Relaxation rate of a birth–death process with inflow

A count n = 0, 1, 2, … rises by one at rate b(n) = 6 (inflow) and falls by one at rate d(n) = 2 min(n, 3) + 4 max(n − 3, 0) (service + impatience). Bound the generator's gap Δ, with no cut-off on n.

Bounds are rounded outwards (lower ones down, upper ones up), and the constant B in Hardy's inequality is rounded up. Percentages come from the printed bounds.

For any observable f, the differences f(n+1) − f(n) decay under a tridiagonal matrix whose row n is −d(n), a(n) = b(n) + d(n+1), −b(n+1). Constants drop out, so its lowest level is Δ. A positive trial vector with successive ratios v(n) gives Chen's Barta-type bound Δ ≥ inf κ(n), κ = a(n) − d(n)/v(n−1) − b(n+1)v(n).
With v = 1, κ = 4 for n ≥ 3, and runs 2, 2, 2, 4, 4, 4, …. Its least value is at n = 0, so Δ ≥ 2.

From π(n+1)/π(n) = b(n)/d(n+1), the equilibrium π runs 0.058, 0.173, 0.259, 0.259, 0.155, 0.067, 0.022, 0.0061, …, with median 3. Hardy's inequality gives Δ ≥ 1/(4B), where B is the largest product of a tail's probability and the resistance Σ1/(πb) between it and the median. From the unrounded π, the largest on each side are 0.230 × 1.61 for n ≤ 1 and 0.0966 × 1.72 for n ≥ 5. So Δ ≥ 1/(4 × 0.371) ≥ 0.673.

To force κ ≥ x, take p(n) = b(n+1)v(n) from the pivots p(n) = a(n) − x − b(n)d(n)/p(n−1):
n | b | d | a | p at x = 2.75, rounded down | at 2.77, up
0 | 6 | 0 | 8 | 5.25 | 5.23
1 | 6 | 2 | 10 | 4.96 | 4.94
2 | 6 | 4 | 12 | 4.41 | 4.38
3 | 6 | 6 | 16 | 5.08 | 5.02
4 | 6 | 10 | 20 | 5.43 | 5.28
5 | 6 | 14 | 24 | 5.78 | 5.33
6 | 6 | 18 | 28 | 6.56 | 4.97
7 | 6 | 22 | 32 | – | 2.68
8 | 6 | 26 | 36 | – | −24.9
As p(6) ≥ b(7), continue with v = 1. Then κ(7 + j) − 2.75 ≥ 1.25 ≥ 0, so Δ ≥ 2.75. The pivot −24.9 shows that a finite block has a level at or below 2.77, so Δ ≤ 2.77.

The same two tests, with x optimized:
pivots kept | tail v | Δ ≥ | Δ ≤ | width over the best upper bound | seconds
2 | 1 | 1.99 | 5.40 | 124% | 0.02
3 | 1 | 1.99 | 4.01 | 73% | 0.02
5 | 1 | 2.709 | 3.00 | 11% | 0.02
7 | 1 | 2.7575 | 2.787 | 1.1% | 0.02
9 | 1 | 2.76019 | 2.7618 | 0.058% | 0.02
10 | 1 | 2.76027 | 2.76056 | 0.011% | 0.02
12 | 1 | 2.76028 | 2.76030 | <0.001% | 0.02

So 2.76028 ≤ Δ ≤ 2.76030, a width of under 0.001% of the upper bound. Hardy reaches 24% of that bound, and v = 1 reaches 72%. The test function n has ⟨b⟩/Var n ≈ 6.000/2.083, about 1.04 times that bound (uncertified).